Four estimates tested against bounds for the quantum dimer model on a graph of ten sites and 17 bonds

The bonds ⟨ij⟩ are 1–2, 1–3, 2–3, 2–4, 3–4, 3–5, 3–6, 4–5, 5–6, 5–7, 6–7, 6–8, 7–8, 7–9, 8–9, 8–10, 9–10. The states are the coverings of all sites by disjoint bonds. Each way of re-pairing two dimers has amplitude −t, and adds v to the energy of the covering that allows it. On which side of the lowest eigenvalue E₀ do the usual estimates from three moments of a state φ fall?
  (a) t = 1; v = 5; φ is spread over all configurations
  (b) t = 2; v = 1; φ is built from a configuration of lowest energy

Bounds are rounded outwards (lower ones down, upper ones up), while estimates and Ritz values are rounded to the nearest. Percentages come from the rounded numbers as printed.

(a) No off-diagonal element is positive, so by Perron–Frobenius some ground state is nonnegative and has every symmetry. The amplitudes are ψ₁ on [1–2 3–4 5–6 7–8 9–10], ψ₂ on [1–2 3–4 5–6 7–9 8–10], ψ₃ on [1–2 3–4 5–7 6–8 9–10], ψ₄ on [1–2 3–6 4–5 7–8 9–10], ψ₅ on [1–2 3–6 4–5 7–9 8–10], ψ₆ on [1–3 2–4 5–6 7–8 9–10], ψ₇ on [1–3 2–4 5–6 7–9 8–10], ψ₈ on [1–3 2–4 5–7 6–8 9–10]. On the amplitudes, H acts as
  (Hψ)₁ = 20ψ₁ − ψ₂ − ψ₃ − ψ₄ − ψ₆
  (Hψ)₂ = −ψ₁ + 15ψ₂ − ψ₅ − ψ₇
  (Hψ)₃ = −ψ₁ + 10ψ₃ − ψ₈
  (Hψ)₄ = −ψ₁ + 10ψ₄ − ψ₅
  (Hψ)₅ = −ψ₂ − ψ₄ + 10ψ₅
  (Hψ)₆ = −ψ₁ + 15ψ₆ − ψ₇ − ψ₈
  (Hψ)₇ = −ψ₂ − ψ₆ + 10ψ₇
  (Hψ)₈ = −ψ₃ − ψ₆ + 10ψ₈

φ = (1, 1, 1, 1, 1, 1, 1, 1) has Hφ = (16, 12, 8, 8, 8, 12, 8, 8) and H²φ = (280, 148, 56, 56, 60, 148, 56, 60). Its means of H, H² and H³ are 80/8, 864/8, 10336/8, so its energy is η = 10, with variance σ² = 8 and third central moment κ = 52. In the span of φ and Hφ, the Ritz values are η + y ± √(y² + σ²) with y = κ/(2σ²), here 53/4 ± √(169/16 + 8) ≈ 8.942, 17.558, and φ's squared overlap with the lower state is p = [1 + y/√(y² + σ²)]/2 ≈ 0.877.

For any positive ψ, the lowest level is a weighted average of the entry-by-entry ratios Hψ/ψ, as the overlap of ψ with that nonnegative ground state shows. So the least ratio is a lower bound (Barta), while ⟨H⟩ is an upper bound. ψ = (10, 12, 44, 44, 45, 12, 20, 45) gives Hψ = (88, 105, 385, 385, 394, 105, 176, 394), with ratios of about 8.8, 8.75, 8.75, 8.75, 8.76, 8.75, 8.8, 8.76. The least gives E₀ ≥ 35/4 = 8.75, and ⟨H⟩ = (880 + 1260 + 16940 + 16940 + 17730 + 1260 + 3520 + 17730)/(100 + 144 + 1936 + 1936 + 2025 + 144 + 400 + 2025) = 7626/871 ≤ 8.7555.

Hence 8.75 ≤ E₀ ≤ 8.7555, a gap of 0.44% of the trial energy's depth below the best unsymmetrized configuration (at 10). Numerically (uncertified) E₀ ≈ 8.75535, so the lower bound has 97% of the slack.

Set against that enclosure, the estimates from φ (with the Ritz values and p unrounded) are
  Weinstein, η − σ: 7.172, below E₀
  Temple, η − σ²/(β − η) with the upper Ritz value for β: 8.942, above E₀
  Davidson, which multiplies the lower Ritz value's gain on η by 2 − p: 8.812, above E₀
  connected moments, η − σ⁴/κ: 8.769, above E₀
Temple's formula has returned the lower Ritz value, an upper bound: it needs a β that is at most the second level.

(b) Now
  (Hψ)₁ = 4ψ₁ − 2ψ₂ − 2ψ₃ − 2ψ₄ − 2ψ₆
  (Hψ)₂ = −2ψ₁ + 3ψ₂ − 2ψ₅ − 2ψ₇
  (Hψ)₃ = −2ψ₁ + 2ψ₃ − 2ψ₈
  (Hψ)₄ = −2ψ₁ + 2ψ₄ − 2ψ₅
  (Hψ)₅ = −2ψ₂ − 2ψ₄ + 2ψ₅
  (Hψ)₆ = −2ψ₁ + 3ψ₆ − 2ψ₇ − 2ψ₈
  (Hψ)₇ = −2ψ₂ − 2ψ₆ + 2ψ₇
  (Hψ)₈ = −2ψ₃ − 2ψ₆ + 2ψ₈

φ = (0, 0, 1, 0, 0, 0, 0, 0) has Hφ = (−2, 0, 2, 0, 0, 0, 0, −2) and H²φ = (−12, 4, 12, 4, 0, 8, 0, −8). Its means of H, H² and H³ are 2, 12, 64, so η = 2, with σ² = 8 and κ = 8. The Ritz values are 5/2 ± √(1/4 + 8) ≈ −0.372, 5.372, and p ≈ 0.587.

ψ = (28, 25, 21, 21, 20, 25, 22, 20) gives Hψ = (−72, −65, −54, −54, −52, −65, −56, −52), with ratios of about −2.57, −2.6, −2.57, −2.57, −2.6, −2.6, −2.55, −2.6. The least gives E₀ ≥ −13/5 = −2.6, and ⟨H⟩ = (−2016 − 1625 − 1134 − 1134 − 1040 − 1625 − 1232 − 1040)/(784 + 625 + 441 + 441 + 400 + 625 + 484 + 400) = −5423/2100 ≤ −2.5823.

Hence −2.6 ≤ E₀ ≤ −2.5823, a gap of 0.39% of the trial energy's depth below the best unsymmetrized configuration (at 2). Numerically E₀ ≈ −2.5824, so the lower bound has over 99% of the slack.

Set against that enclosure, the estimates from φ (with the Ritz values and p unrounded) are
  Weinstein: −0.828, above E₀
  Temple: −0.372, above E₀
  Davidson: −1.352, above E₀
  connected moments: −6.000, below E₀
Weinstein's interval η ± σ always holds some level, but here not the lowest.